Josephson array at offset charge 1/2 on the kagome bilayer: moment bootstrap

On the infinite kagome bilayer (one layer directly above the other), each site has a phase θ and an integer charge n = −i∂/∂θ. A site has 4 in-plane bonds and 1 interlayer bond. With ν = n − 1/2 and θ_ij = θ_i − θ_j,
H = ½ Σ ν_i² − 0.1 Σ_in-plane cos θ_ij − 0.1 Σ_interlayer cos θ_ij.
Bound the ground-state energy per site, e.

Bounds and proved ranges are rounded outwards (lower ends down, upper ends up). Gaps come from the rounded bounds.

A first lower bound is an uncertainty relation. Let C + iS = 0.1 Σ_in-plane exp i(θ − θ_j) + 0.1 exp i(θ − θ_interlayer) around a site, so that C² + S² ≤ 1/4. For A = ν − i(3/4)S, A†A ≥ 0 reads ν² ≥ ¾C − (9/16)S². A site's energy is at least ½ν² − ½C ≥ (9/32)C² − (1/8)C − 9/128, so e ≥ −97/1152. Using instead ν² ≥ 1/4 and C ≤ 1/2 gives −1/8.

Trial states give the upper bounds 0.0457 from a mean-field product with ⟨n⟩ = 0.50 and |⟨exp iθ⟩| = 0.62; 0.0434 from a product of clusters of 3 sites.

The bootstrap works with the moments of a large periodic lattice's ground state, which stays a ground state when averaged over the space group, complex conjugation, the global phase and (θ, ν) → (−θ, −ν). Let 1 be a neighbour of site 0 across an in-plane bond and 2 be a neighbour across an interlayer bond, with a prime for another such neighbour, and average over the choices. Products are Weyl-ordered. Then
e = ½⟨ν²⟩ − 0.2⟨cos(θ₀ − θ₁)⟩ − 0.05⟨cos(θ₀ − θ₂)⟩.
Minimizing this under constraints that the ground state obeys gives a lower bound. For any operators O, the matrix ⟨O†O′⟩ is positive (positivity), and ⟨[H, O]⟩ = 0 (stationarity). As no O can lower the energy, the matrix G(O, O′) = ½⟨O†[H, O′] + O′†[H, O]⟩ is positive too (stability). For example,
⟨[H, ν₀ exp i(θ₀ − θ₁)]⟩ = −0.05 − 0.15⟨cos(θ₁ − θ₁′)⟩ − 0.05⟨cos(θ₁ − θ₂)⟩ − ⟨ν₀ν₁ cos(θ₀ − θ₁)⟩ + ⟨ν₀² cos(θ₀ − θ₁)⟩ + 0.05⟨cos(2θ₀ − 2θ₁)⟩ + 0.15⟨cos(2θ₀ − θ₁ − θ₁′)⟩ + 0.05⟨cos(2θ₀ − θ₁ − θ₂)⟩ = 0
⟨[H, ν₀ exp i(θ₀ − θ₂)]⟩ = −0.05 − 0.2⟨cos(θ₁ − θ₂)⟩ − ⟨ν₀ν₂ cos(θ₀ − θ₂)⟩ + ⟨ν₀² cos(θ₀ − θ₂)⟩ + 0.05⟨cos(2θ₀ − 2θ₂)⟩ + 0.2⟨cos(2θ₀ − θ₁ − θ₂)⟩ = 0
G(ν, ν) = 0.2⟨cos(θ₀ − θ₁)⟩ + 0.05⟨cos(θ₀ − θ₂)⟩
G(exp(iθ), exp(iθ)) = 1/2
G(ν exp(iθ), ν exp(iθ)) = 1/8 + (3/2)⟨ν²⟩ + 0.2⟨cos(θ₀ − θ₁)⟩ + 0.05⟨cos(θ₀ − θ₂)⟩
G(exp(iθ), ν exp(iθ)) = 1/4 + ⟨ν²⟩

The first rung is positivity for the operators 1, ν₀, and ν_j and exp ±iθ_0j for the 5 neighbours j of site 0. Later rungs add stationarity and stability, which grow with the moments in use, and these groups of operators (not counting any that the first rung has):
phases (18 operators): exp iθ within two steps
far (48 operators): ν and exp iθ_ij on bonds with an end within one step
two-step (44 operators): exp iθ_ik for two-step paths ijk that contain site 0
doubles (70 operators): exp 2iθ_ij on bonds at site 0, and exp ±i(θ_ji + θ_jk) for paths ijk that contain site 0
kicks (32 operators): exp iθ_i times 1, ν_i, ν_j or exp iθ_ij on the same bonds
currents (20 operators): ν_i exp ±iθ_ij there
integers: ⟨O†N(N − 1)O′⟩ is positive for phase factors O, as N = n₀ or n₀ + n_j is a whole number
Each dual certificate is checked in interval arithmetic. Its residual is controlled by a priori bounds from ⟨ν²⟩ ≤ 0.76, which holds because e is at most the energy of n = 0.

Each row keeps the earlier constraints. Where there was a choice, the first column shows the gap that each candidate would leave, and the best was taken. Gaps to 0.0434 are relative to the best trial state's gain over the state n = 0, which is 1/8 − 0.0434 = 0.0816.
gap if added | added | moments | largest matrix | e ≥ | gap | seconds (other candidates excluded)
– | first rung | 17 | 17 | −0.0551 | 121% | 0.01
phases 121%, far 116%, two-step 105%, doubles 96%, kicks 86%, currents 87%, integers 84%, stationarity 121%, stability 121% | integers | 105 | 17 | −0.0248 | 84% | 0.04
phases 84%, far 78%, two-step 72%, doubles 62%, kicks 38%, currents 37%, stationarity 83%, stability 84% | currents | 116 | 37 | 0.0133 | 37% | 0.03
phases 30%, far 26%, two-step 22%, doubles 31%, kicks 30%, stationarity 37%, stability 35% | two-step | 530 | 81 | 0.0257 | 22% | 0.3
phases 22%, far 21%, doubles 21%, kicks 22%, stationarity 22%, stability 22% | doubles | 957 | 151 | 0.0262 | 21% | 1
phases 21%, far 20%, kicks 21%, stationarity 21%, stability 21% | far | 1219 | 195 | 0.0269 | 20% | 3
phases 20%, kicks 20%, stationarity 19%, stability 20% | stationarity | 1219 | 195 | 0.0275 | 19% | 4
phases 19%, kicks 19%, stability 19% | stability | 1813 | 195 | 0.0276 | 19% | 12
phases 19%, kicks 19% | phases | 1813 | 195 | 0.0276 | 19% | 12
– | kicks | 1840 | 195 | 0.0277 | 19% | 14
The last rung has 112 stationarity equations. Its gap is 75% without integers, 23% without currents, 21% without two-step, 20% without far, 20% without doubles, 20% without stationarity and still 19% without any one of stability, kicks or phases.

Some optimal moments of the first and last rungs follow. They are uncertified, and quantities at an optimum use their unrounded values. Extremizing a moment on the last rung, with the energy held below the best trial state's, proves a range for it. A dash marks a first-rung moment that isn't in e, or a range that wasn't calculated.
moment | first rung | last rung | proved range
⟨ν²⟩ | 0.088 | 0.277 | 0.258 to 0.329
⟨cos(θ₀ − θ₁)⟩ | 0.39 | 0.44 | 0.32 to 0.49
⟨cos(θ₀ − θ₂)⟩ | 0.42 | 0.44 | 0.08 to 0.53
⟨ν₀ν₁⟩ | – | −0.034 | –
⟨cos(2θ₀ − 2θ₁)⟩ | – | 0.020 | –
At the last optimum, G(exp(iθ), ν exp(iθ))² ≤ G(exp(iθ), exp(iθ)) G(ν exp(iθ), ν exp(iθ)) reads 0.527² ≤ 0.500 × 0.652. In all, 0.0277 ≤ e ≤ 0.0434.

With integers, currents, two-step, doubles and far added, at other Josephson couplings:
factor | e ≥ | trial state's e | ⟨ν²⟩
1/4 | 0.1035 | 0.1079 | 0.249 to 0.270
1/2 | 0.0801 | 0.0886 | 0.249 to 0.299
2 | −0.099 | −0.069 | 0.26 to 0.53
4 | −0.400 | −0.347 | 0.31 to 0.84